Lower bounds from smaller clusters, for a biexciton with hole masses 1.5 and 1 and electron masses 5 and 1.5 in a plane

Four point charges move in a continuous plane, with H = Σ pᵢ²/2mᵢ + Σᵢ<ⱼ qᵢqⱼ/rᵢⱼ and ħ = 1. Particles 1 to 4 have charges −1, +1, −1, +1 and masses 5, 1.5, 1.5, 1. E is the bottom of the spectrum, at zero total momentum. Labels such as 12 name groups of particles. Bound E by splitting H.

Bounds are rounded outwards (lower ones down, upper ones up), with each ν in the sums over pairs rounded down. Gaps, and percentages of them, come from the printed numbers.

If H is split into pieces, E is at least the sum of their ground energies. An attraction −g/r with kinetic energy νk²/2, where the momentum k is conjugate to the separation, has the ground energy −2g²/ν. An isolated pair has ν = 1/mᵢ + 1/mⱼ:
attracting pairs | g | ν | energy alone
12 | 1 | 13/15 | −30/13
14 | 1 | 1.2 | −5/3
23 | 1 | 4/3 | −1.5
34 | 1 | 5/3 | −1.2

Drop the repulsions (13, 24) and divide each particle's kinetic energy equally among its attractions. Rounded down, the pairs get ν₁₂ = 13/30; ν₁₄ = 0.6; ν₂₃ = 2/3; ν₃₄ = 5/6, so E ≥ −2[1/(13/30) + 1/0.6 + 1/(2/3) + 1/(5/6)] ≥ −13.349. Better, particle 1 gives 0.63 to 12 and 0.37 to 14; 2 gives 0.76 to 12 and 0.24 to 23; 3 gives 0.71 to 23 and 0.29 to 34; 4 gives 0.56 to 14 and 0.44 to 34. Then ν₁₂ = 0.6326; ν₁₄ = 0.634; ν₂₃ = ν₃₄ = 19/30, and E ≥ −2[1/0.6326 + 1/0.634 + 2 × 1/(19/30)] ≥ −12.632.

At zero total momentum p₁ can be eliminated, and any combination Σcₙpₙ with cⱼ − cᵢ = 1 (and c₁ = 0) is conjugate to the separation of i and j. A semidefinite program picks
k₁₂ = p₂ + 0.43p₃ + 0.23p₄, ν₁₂ = 0.717
k₁₄ = 0.16p₂ + 0.33p₃ + p₄, ν₁₄ = 0.875
k₂₃ = −0.35p₂ + 0.65p₃ + 0.16p₄, ν₂₃ = 0.91
k₃₄ = −0.1p₂ − 0.5p₃ + 0.5p₄, ν₃₄ = 1.013
To three decimals, Σνk² is 0.861p₂² + 0.866p₃² + 1.189p₄² + 0.396p₂·p₃ + 0.407p₂·p₄ + 0.402p₃·p₄, and twice the kinetic energy is 0.867p₂² + 0.867p₃² + 1.2p₄² + 0.4p₂·p₃ + 0.4p₂·p₄ + 0.4p₃·p₄. Unrounded, the latter minus the former is positive semidefinite. So E ≥ −2[1/0.717 + 1/0.875 + 1/0.91 + 1/1.013] ≥ −9.248.

A triple can also keep part of a repulsion. Each takes a positive part of the kinetic form, which fixes its three ν (rounded here, with their shares of the isolated values; the rest of each is spent in triples that lack that pair). Its energy is at least inf (hφ)/φ for its Hamiltonian h and any φ > 0 (Barta). Here log φ is a polynomial of 255 terms in compactified distances, and Bernstein expansions verify the infimum. With optimized shares:
124: potential −0.5/r₁₂ − 0.64/r₁₄ + 0.68/r₂₄, with ν₁₂ = 0.3885 (45%), ν₁₄ = 0.6002 (50%), ν₂₄ = 0.3375 (20%). Its pair 14 alone would have −1.365, and the triple is above −1.3873.
123: potential −0.5/r₁₂ − 0.74/r₂₃ + 0.64/r₁₃, with ν₁₂ = 0.4610 (53%), ν₂₃ = 0.8739 (66%), ν₁₃ = 0.1783 (21%). Its pair 23 alone would have −1.253, and the triple is above −1.4308, by a smaller φ of 107 terms.
234: potential −0.26/r₂₃ − 0.42/r₃₄ + 0.32/r₂₄, with ν₂₃ = 0.3370 (25%), ν₃₄ = 0.5878 (35%), ν₂₄ = 0.0967 (5.8%). Its pair 34 alone would have −0.6002, and the triple is above −0.6506, by a smaller φ of 107 terms.
134: potential −0.36/r₁₄ − 0.58/r₃₄ + 0.36/r₁₃, with ν₁₄ = 0.5121 (43%), ν₃₄ = 0.8726 (52%), ν₁₃ = 0.1076 (12%). Its pair 34 alone would have −0.7710, and the triple is above −0.9949, by a smaller φ of 71 terms.
So E ≥ −1.3873 − 1.4308 − 0.6506 − 0.9949 ≥ −4.464.

From above, 200 correlated Gaussians give E ≤ −3.713, in ball arithmetic. Relative to that energy:
pieces | E ≥ | gap | seconds
pairs, equal shares | −13.349 | 260% | –
pairs, tuned shares | −12.632 | 240% | –
pairs, mixed momenta | −9.248 | 149% | 0.03
triples | −4.464 | 20% | 290
Thus −4.464 ≤ E ≤ −3.713, from the row for triples. Triples close 86% of the gap that pairs leave.

The rest is uncertified. The triples' own trial energies add up to −4.286, so up to about 24% of their gap comes from bounding them, and the rest from the splitting. With the repulsions dropped, the best triples would give about −8.77. In the Gaussian state the repulsion is 1.40 (13) and 1.39 (24), or 50% of the pairs' gap of 5.535. Each triple's mean in that state exceeds its bound. The last column is the loss, relative to |E|, of the best splitting without that triple and its copies.
triple | mean | excess, over all copies | loss without it
124 | −1.1908 | 0.1965 | 15%
123 | −1.2469 | 0.1839 | 19%
234 | −0.4855 | 0.1651 | 6.5%
134 | −0.7904 | 0.2045 | 8.1%

The relaxations' optimal ⟨1/r⟩, beside the Gaussian state's:
pairs | coupling | pairs' optimum | triples' optimum | Gaussians
12 | −1 | 5.58 | 3.6 | 3.85
13 | +1 | dropped | 1.3 | 1.40
14 | −1 | 4.57 | 2.6 | 2.18
23 | −1 | 4.40 | 2.4 | 2.02
24 | +1 | dropped | 1.1 | 1.39
34 | −1 | 3.95 | 2.3 | 2.17